Three-photon Rabi model: can a converged truncation be trusted?

A doublet (σz = ±1, σ₊ = σ₋† = |↑⟩⟨↓|) couples to an untruncated oscillator a. In units of a's quantum,
H = a†a + 0.5σz + 0.1(a³ + a†³)(σ₊ + σ₋).
Among the states that H connects to |1,↓⟩ (one quantum), the lowest level seems to settle when a few are kept. Is that plateau the sector's ground energy?

Bounds are rounded outwards (lower ones down, upper ones up).

a³σ₊ annihilates |1,↓⟩, and a†³σ₊ and a†³σ₋ alternately generate |1,↓⟩, |4,↑⟩, |7,↓⟩, |10,↑⟩, |13,↓⟩, …. In this chain d(n) = ⟨n|H|n⟩ and β(n) = ⟨n−1|H|n⟩², counting sites from 0.
|6j+1,↓⟩: d(2j) = (6j+1) − 0.5 = 6j + 0.5, β(2j) = 0.01(6j+1)(6j)(6j−1).
|6j+4,↑⟩: d(2j+1) = (6j+4) + 0.5 = 6j + 4.5, β(2j+1) = 0.01(6j+4)(6j+3)(6j+2).
Thus d = 0.5, 4.5, 6.5, 10.5, 12.5, 16.5, 18.5, 22.5, … and β = 0, 0.24, 2.1, 7.2, 17.16, 33.6, 58.14, 92.4, ….

Cut after sites 1, 2, 3, 4, 6 and 8, the chain gives the upper bounds 0.4408740, 0.4354539, 0.4346552, 0.4345007, 0.4344468 and 0.4344370.

Further along, a flat wave of alternating sign has about this energy:
n | (d(n) + d(n+1))/2 | β(n+1) | β(n+2) | mean d minus both √β
2 | 8.5 | 7.2 | 17.16 | 1.67
4 | 14.5 | 33.6 | 58.14 | 1.08
10 | 32.5 | 359.04 | 466.2 | −8.04
20 | 62.5 | 2499.84 | 2874.3 | −41.1
40 | 122.5 | 18607.44 | 20002.5 | −155
100 | 302.5 | 278178.24 | 286523.1 | −760

Far out, d grows as 6j and √β as √2.16·j^(3/2). Put the amplitudes 1, −1, … on the 2 sites from n = 2j, which have one link between them. The energy is (Σd − 2Σ√β)/2:
j | Σd | Σ√β ≥ | energy ≤
2 | 29 | 5.79 | 8.8
10 | 125 | 49.99 | 12.6
20 | 245 | 136.4 | −13.9
40 | 485 | 378.79 | −136.2
200 | 2405 | 4172.51 | −2970.0
Its leading term is (0 − 2·√2.16/2)j^(3/2) ≈ −1.47j^(3/2), which tends to −∞. So H has no lower bound in this sector, and 0.4344370 is not a ground-state energy.

Longer cuts give 0.4344338 after site 9, −6.21 after site 15 and −58 after site 30.